Boundary terms in a cluster bound for the two-orbital Kanamori model on the cross-linked ladder at n = 2

Spin-½ electrons move on an infinite one-dimensional lattice with sites A and B in each cell. Each site i also has a second orbital, labelled i′. Each cell's bonds, with the far end's cell offset in brackets, are of three types:
  α (legs): A–A(1), B–B(1), with t = 1, t′ = 1
  β (rungs): A–B, with t = 2, t′ = 2
  γ (diagonals): A–B(1), B–A(1), with t = 0.5, t′ = 0.5
Each site has five bonds.

  H = Σ_bonds [−t T_ij − t′ T_i′j′] + Σ_sites [U d_i + U₂ d_i′ + U′ n_i n_i′ − J_H(2 S_i·S_i′ + (1/2) n_i n_i′ − P_ii′)],

with T_ij = Σ_σ (c†_iσ c_jσ + h.c.), n_i = n_i↑ + n_i↓, d_i = n_i↑ n_i↓, S_i the spin at i and P_ij = c†_i↑ c†_i↓ c_j↓ c_j↑ + h.c. Here U = 6, U₂ = 6, U′ = 4.8 and J_H = 0.6. There are n = 2 electrons per site, or 4 per cell, and e is the ground-state energy per site.

Take the cluster A0 B0 A1, with sites numbered 1 to 3 in that order. Sites are named by position, so B1 is site B of cell 1. Which equalities between the means of equivalent operators raise its lower bound on e most, starting from equal weights?

Bounds are rounded outwards (lower ones down, upper ones up). Gaps and percentages come from the printed numbers.

Averaging a ground state over the lattice's symmetries keeps its energy and gives equivalent terms equal means. All sites are equivalent. So if a cluster operator h has the same total coefficient, for each type of term, as one cell of H − μ Σ (n_i + n_i′), then 2e − 4μ = ⟨h⟩, which is at least the lowest level λ of h over all sectors of particle number and Sᶻ. Each bound has its own best μ, and a cluster's means refer to a mixture of the lowest states of h with the right density. The cluster has the bonds α 13, β 12, γ 23. Equal weights give
  h = −2(T_12 + T_13 + T_1′2′ + T_1′3′) − (T_23 + T_2′3′) + 4(d_1 + d_1′ + d_2 + d_2′ + d_3 + d_3′) + 3(n_1 n_1′ + n_2 n_2′ + n_3 n_3′) − 0.8(S_1·S_1′ + S_2·S_2′ + S_3·S_3′) + 0.4(P_11′ + P_22′ + P_33′) − μ[(2/3)(n_1 + n_1′ + n_2 + n_2′ + n_3 + n_3′)],
and e ≥ 0.6115 at μ ≈ 8.06. The largest sector has 400 states. Some of the means that should agree are (uncertified)
  d_1 0.158, d_2 0.138, d_3 0.138;
  d_1′ 0.158, d_2′ 0.138, d_3′ 0.138;
  n_1 n_1′ 0.792, n_2 n_2′ 1.007, n_3 n_3′ 1.007;
  S_1·S_1′ 0.032, S_2·S_2′ 0.107, S_3·S_3′ 0.107;
  n_1 0.938, n_2 1.031, n_3 1.031;
  n_1′ 0.938, n_2′ 1.031, n_3′ 1.031.

Upper bounds come from trial states. Uncorrelated sites, filled at random so as to minimize just the on-site terms, have energy 4.2. A Hartree–Fock state in a doubled cell (local spins up to 0.39 per orbital, hardly any net spin) gives e ≤ 2.5874. Matrix-product states of bond dimension 16, 40 and 100 give e ≤ 2.2365, 2.2084 and 2.1918. A gap is the distance from a lower bound to 2.1918, relative to the energy 4.2 − 2.1918 = 2.0082 gained over the uncorrelated sites.

If operators F and G are equivalent in the lattice, a multiple of F − G may be added to h, and the best one forces ⟨F⟩ = ⟨G⟩. We write X_ij = Σ_σ (c†_iσ c_jσ + h.c.) n_i,−σ. For the five types of operator whose means disagree most, among simple ones on up to three orbitals, imposing just the most violated relation gives
  n_2 n_2′ − n_1 n_1′, with mean 0.215: e ≥ 0.6375;
  n_2 T_1′2′ − n_1 T_1′2′, with mean 0.139: e ≥ 0.6174;
  n_2′ T_12 − n_1′ T_12, with mean 0.139: e ≥ 0.6174;
  n_3′ T_13 − n_1′ T_13, with mean 0.139: e ≥ 0.6174;
  n_3 T_1′3′ − n_1 T_1′3′, with mean 0.139: e ≥ 0.6174.
Each step below makes such trials and keeps the best, reoptimizing all coefficients. An arrow is a translation, and ~ another symmetry.
step | F | G | their sites | ⟨F⟩, ⟨G⟩ before | both after | lower bound | its rise as a share of the starting gap
1 | n_2 n_2′ | n_1 n_1′ | B0 ~ A0 | 1.007, 0.792 | 0.888 | 0.6375 | 1.6%
2 | S_3·S_3′ | S_1·S_1′ | A1 → A0 | 0.117, 0.032 | 0.039 | 0.6801 | 2.7%
3 | n_3 n_3′ | n_1 n_1′ | A1 → A0 | 1.010, 0.896 | 0.934 | 0.6878 | 0.5%
4 | d_1 | d_2 | A0 ~ B0 | 0.186, 0.119 | 0.160 | 0.7007 | 0.8%
5 | n_2 d_1′ | n_1 d_2′ | B0 A0 ~ A0 B0 | 0.239, 0.116 | 0.193 | 0.7196 | 1.2%
6 | P_11′ | P_22′ | A0 ~ B0 | −0.018, −0.090 | −0.020 | 0.7340 | 0.9%
7 | n_1 d_1′ | n_3 d_3′ | A0 → A1 | 0.139, 0.091 | 0.122 | 0.7504 | 1.0%
8 | X_3′1′ | X_1′3′ | A1 A0 ~ A0 A1 | 0.715, 0.610 | 0.657 | 0.7588 | 0.5%
9 | X_2′1′ | X_1′2′ | B0 A0 ~ A0 B0 | 0.628, 0.547 | 0.589 | 0.7690 | 0.6%
10 | n_3 S_2·S_2′ | n_2 S_3·S_3′ | A1 B0 ~ B0 A1 | 0.088, 0.044 | 0.052 | 0.7791 | 0.6%
11 | n_1′ d_1 | n_3′ d_3 | A0 → A1 | 0.138, 0.093 | 0.121 | 0.7955 | 1.0%
12 | n_3 T_1′3′ | n_1 T_1′3′ | A1 A0 ~ A0 A1 | 1.394, 1.219 | 1.227 | 0.8158 | 1.3%
13 | n_3′ T_13 | n_1′ T_13 | A1 A0 ~ A0 A1 | 1.450, 1.325 | 1.356 | 0.8277 | 0.8%
14 | n_1′ T_22′ | n_2′ T_11′ | A0 B0 ~ B0 A0 | 0.147, −0.011 | −0.001 | 0.8277 | 0%
15 | n_2 T_1′2′ | n_1 T_1′2′ | B0 A0 ~ A0 B0 | 1.255, 1.155 | 1.181 | 0.8400 | 0.8%

At step 2 the largest mismatch, 0.137 between n_3 n_3′ and n_1 n_1′, would have gained 0.0119, against 0.0426 for the one kept. Steps 5, 7, 8, 9, 10, 11, 12, 13, 14 and 15 bring in operators that h did not contain. Rounded to three decimals, which removes step 14, the final certificate, at μ = 8.504, adds to h
  0.121(n_2 n_2′ − n_1 n_1′) + 1.646(S_3·S_3′ − S_1·S_1′) + 0.925(n_3 n_3′ − n_1 n_1′) + 1.07(d_1 − d_2) + 0.607(n_2 d_1′ − n_1 d_2′) + 0.636(P_11′ − P_22′) + 2.955(n_1 d_1′ − n_3 d_3′) + 0.398(X_3′1′ − X_1′3′) + 0.496(X_2′1′ − X_1′2′) + 0.81(n_3 S_2·S_2′ − n_2 S_3·S_3′) + 2.504(n_1′ d_1 − n_3′ d_3) + 0.544(n_3 T_1′3′ − n_1 T_1′3′) + 0.379(n_3′ T_13 − n_1′ T_13) + 0.471(n_2 T_1′2′ − n_1 T_1′2′).
With 0, 1, 2, … electrons the lowest levels are about 0.00, −9.04, −17.65, −25.00, −31.06, −32.336, −32.337, −31.97, −32.337, −30.44, −26.53, −20.55, −8.03. The proved minimum gives e ≥ [−32.3371 + 8.504 × 4]/2 ≥ 0.8394. A separate certificate, not shown, has less rounded coefficients, and its own minimum over all particle numbers gives 0.8400.

Optimizing the weights of H's terms imposes 14 relations and gives 0.8988. Whole families (on any orbitals, primed or not), with Y_ij = Σ_σ (c†_iσ c_jσ + h.c.)(n_i,−σ − n_j,−σ)², S_ij = ½ c†_i σ c_j + h.c. (σ being the Pauli matrices) and R_kij = c†_k↑ c†_k↓ (c_i↓ c_j↑ + c_j↓ c_i↑) + h.c., add to that:
family | more relations | lower bound | share of that gap closed
+ n_k S_i·S_j | 18 | 0.9036 | 0.4%
+ d_k S_i·S_j | 18 | 0.9028 | 0.3%
+ n_k T_ij | 18 | 0.9025 | 0.3%
+ S_k·S_ij | 18 | 0.9009 | 0.2%
+ n_i d_j | 16 | 0.9007 | 0.1%
+ d_k T_ij | 18 | 0.9005 | 0.1%
+ n_k n_i n_j | 6 | 0.9003 | 0.1%
+ the families on up to two orbitals together | 56 | 0.9016 | 0.2%
The single families' largest mismatches at the optimized weights are n_1 S_1′·S_2′ −0.259 against n_2 S_1′·S_2′ −0.273; d_1 S_1′·S_2′ −0.038 against d_2 S_1′·S_2′ −0.044; n_2 T_1′2′ 1.288 against n_1 T_1′2′ 1.259; S_3′·S_13 0.006 against S_1′·S_13 −0.001; n_2′ d_2 0.118 against n_1′ d_1 0.117; d_3′ T_1′3 0.014 against d_1′ T_13′ 0.0002; n_1 n_1′ n_2 0.788 against n_1 n_2 n_2′ 0.784.
The families d_i d_j, R_kij, T_ij, n_i n_j, S_i·S_j, P_ij, X_ij and Y_ij, with 58 relations in all, gain next to nothing alone and have no row.

The gap 1.2902 of the bound 0.9016 splits among the terms of H by the difference of their uncertified means:
term | coefficient per site | mean in the bound | in the best trial state | part of the gap
d_i | 6 | 0.16597 | 0.11795 | −0.288
d_i′ | 6 | 0.16596 | 0.11794 | −0.288
n_i n_i′ | 4.5 | 0.90339 | 0.92797 | 0.111
S_i·S_i′ | −1.2 | 0.04699 | 0.10076 | −0.065
T_ij on α bonds | −1 | 1.26776 | 0.12084 | 1.147
T_i′j′ on α bonds | −1 | 1.26777 | 0.12076 | 1.147
T_ij on β bonds | −1 | 1.26779 | 1.49663 | −0.229
T_i′j′ on β bonds | −1 | 1.26779 | 1.49668 | −0.229
Three smaller terms, not listed, make up −0.016.

Result: 0.9036 ≤ e ≤ 2.1918, a gap of 64%. The lower bound comes from adding the family n_k S_i·S_j, by a separate certificate that is not shown. The best mean-field energy found, 2.5874, is too high by 0.3956 to 1.6838.